A two-electron ZnSe quantum dot in a magnetic field

Two electrons move in a continuous plane with ħω₀ = 1 meV of parabolic confinement and a perpendicular field of 3 T. ZnSe is modelled by one band with m* = 0.16, dielectric constant 9 and |g*| = 1.1, taking 1 hartree = 27211.4 meV and μ_B = 0.057884 meV/T as exact. Is the ground state a singlet or a triplet?

Bounds on ε, on energies and on the fields at which levels change order are rounded outwards (lower ones down, upper ones up). Percentages come from the printed bounds.

In meV, ½ħω_c = 0.057884 × 3/0.16 = 1.085325, ħω = √(1² + 1.085325²) = 1.475781, and the effective hartree is 27211.4 × 0.16/9² = 53.75091. So the relative motion is p² + r²/4 + λ/r with λ = √(53.75091/1.475781) = 6.035065. If λ/r raises its lowest level of angular momentum m by ε, the energy is 1.475781(2 + m + ε) − 1.085325m, less 1.1 × 0.057884 × 3 = 0.191017 for the triplets of odd m. Only m ≥ 0 can win.

In the free state, Bazley gives ε ≥ min(λ/⟨r⟩, 2), and first order ε ≤ λ⟨r⟩/(2m + 1). The tangent 1/r ≥ 3/2a − r²/2a³ leaves an oscillator.
m | ⟨r⟩ | Bazley | a | tangent | first order
0 | √(π/2) | 2.000 | 2.4 | 3.7719 + 1(√0.1269 − 1), so 3.128 | 7.564
1 | (3/2)√(π/2) | 2.000 | 2.6 | 3.4818 + 2(√0.3133 − 1), so 2.601 | 3.782
2 | (15/8)√(π/2) | 2.000 | 2.9 | 3.1216 + 3(√0.5051 − 1), so 2.253 | 2.837
3 | (35/16)√(π/2) | 2.000 | 3.2 | 2.8289 + 4(√0.6316 − 1), so 2.007 | 2.364
4 | (315/128)√(π/2) | 1.956 | 3.5 | 2.5865 + 5(√0.7185 − 1), so 1.824 | 2.069

Now let f be that state times n powers of r. Rayleigh–Ritz gives upper bounds, and the inner projection λ/r ≥ λ|g⟩⟨g|r|g⟩⁻¹⟨g|, on the functions g = (free Hamiltonian − energy)f, gives lower ones.
m | at λ = 0 | simple bounds | n = 8
0 | 2.952 | [7.567, 14.115] | [8.55893, 8.55894]
1 | 3.151 | [6.989, 8.733] | [7.58560, 7.58561]
2 | 3.732 | [7.057, 7.920] | [7.44182, 7.44183]
3 | 3.932 | [6.893, 7.421] | [7.16332, 7.16333]
4 | 4.513 | [7.400, 7.567] | [7.40609, 7.40610]
The tangent at a = 3.7 puts m = 5 above 7.196 even with the Zeeman term, and rises by about 0.20 for each further m. So the ground state is the m = 3 triplet, with the m = 4 singlet 0.24276 to 0.24278 meV higher. Of the listed m, the simple bounds would leave m = 1, 2, 3 and 4 open.

The first five m have these energies at other fields, where a higher m may lie lower.
B (T) | ħω | λ | m = 0 | m = 1 | m = 2 | m = 3 | m = 4
0 | √(1 + 0²) = 1.000 | 7.332 | [6.348, 6.349] | [6.527, 6.528] | [6.989, 6.990] | [7.621, 7.622] | [8.356, 8.357]
0.75 | √(1 + 0.27133²) = 1.0362 | 7.202 | [6.522, 6.523] | [6.391, 6.392] | [6.651, 6.652] | [6.991, 6.992] | [7.532, 7.533]
1.5 | √(1 + 0.5427²) = 1.138 | 6.873 | [7.006, 7.007] | [6.582, 6.583] | [6.677, 6.678] | [6.776, 6.777] | [7.178, 7.179]
4.5 | √(1 + 1.6280²) = 1.9106 | 5.304 | [10.455, 10.456] | [8.970, 8.971] | [8.660, 8.661] | [8.090, 8.091] | [8.263, 8.264]
6 | √(1 + 2.171²) = 2.390 | 4.742 | [12.453, 12.454] | [10.479, 10.480] | [10.046, 10.047] | [9.230, 9.231] | [9.378, 9.379]
9 | √(1 + 3.256²) = 3.406 | 3.973 | [16.463, 16.464] | [13.565, 13.566] | [12.958, 12.959] | [11.719, 11.720] | [11.884, 11.885]

These selected pairs of levels provably change order:
m | n | between (T) | width/upper end | time
0 and 1 | 2 | not resolved | – | –
0 and 1 | 3 | 0.29 and 1.09 | 73% | 0.35 s
0 and 1 | 4 | 0.4255 and 0.4322 | 1.6% | 0.22 s
0 and 1 | 6 | 0.42853 and 0.42854 | 0.0023% | 0.17 s
1 and 3 | 8 | 1.91785 and 1.91786 | 0.00052% | 0.24 s
1 and 2 | 8 | 2.02863 and 2.02864 | 0.00049% | 0.25 s